Pairing the squares of a quadratic Hamiltonian

A particle in the plane has coordinates x, y and momenta p, q, with [x, p] = [y, q] = i. Find the lowest energy E₀ of H = (p − 4y)² + (3x + q)² + (2x − 2y)² + y².

E₀ is rounded down, and the product state's energy is rounded up. Percentages come from the rounded numbers as printed.

Number the squared operators in order, with [Lⱼ, Lₖ] = icⱼₖ. Then Lⱼ² + Lₖ² ≥ |cⱼₖ|, the difference being (Lⱼ ± iLₖ)†(Lⱼ ± iLₖ). The pairings give
  c₁₂ = −3 − 4 = −7 and c₃₄ = 0: H ≥ 7
  c₁₃ = −2 and c₄₂ = 1: H ≥ 3
  c₁₄ = 0 and c₂₃ = 2: H ≥ 2

Rotating L₂, L₃ and L₄ keeps H, and turns the first pairing's bound into n·(e ± b) for any unit vector n, where e and b are the two columns above. A rotation of all four makes two pairs that commute with each other, so the best n is sharp. Here e + b = (−7, −1, 2) and e − b = (−7, −3, −2), with squared lengths 54 and 62. So E₀ = √62 > 7.874.

With symmetrized products, H = 13x² − 8xy + 6xq + 21y² − 8yp + p² + q². The best centred product state has √(13·1) + √(21·1) = √13 + √21 < 8.189, which is 4.0% too high, while the best plain pairing, 7, is 11% too low.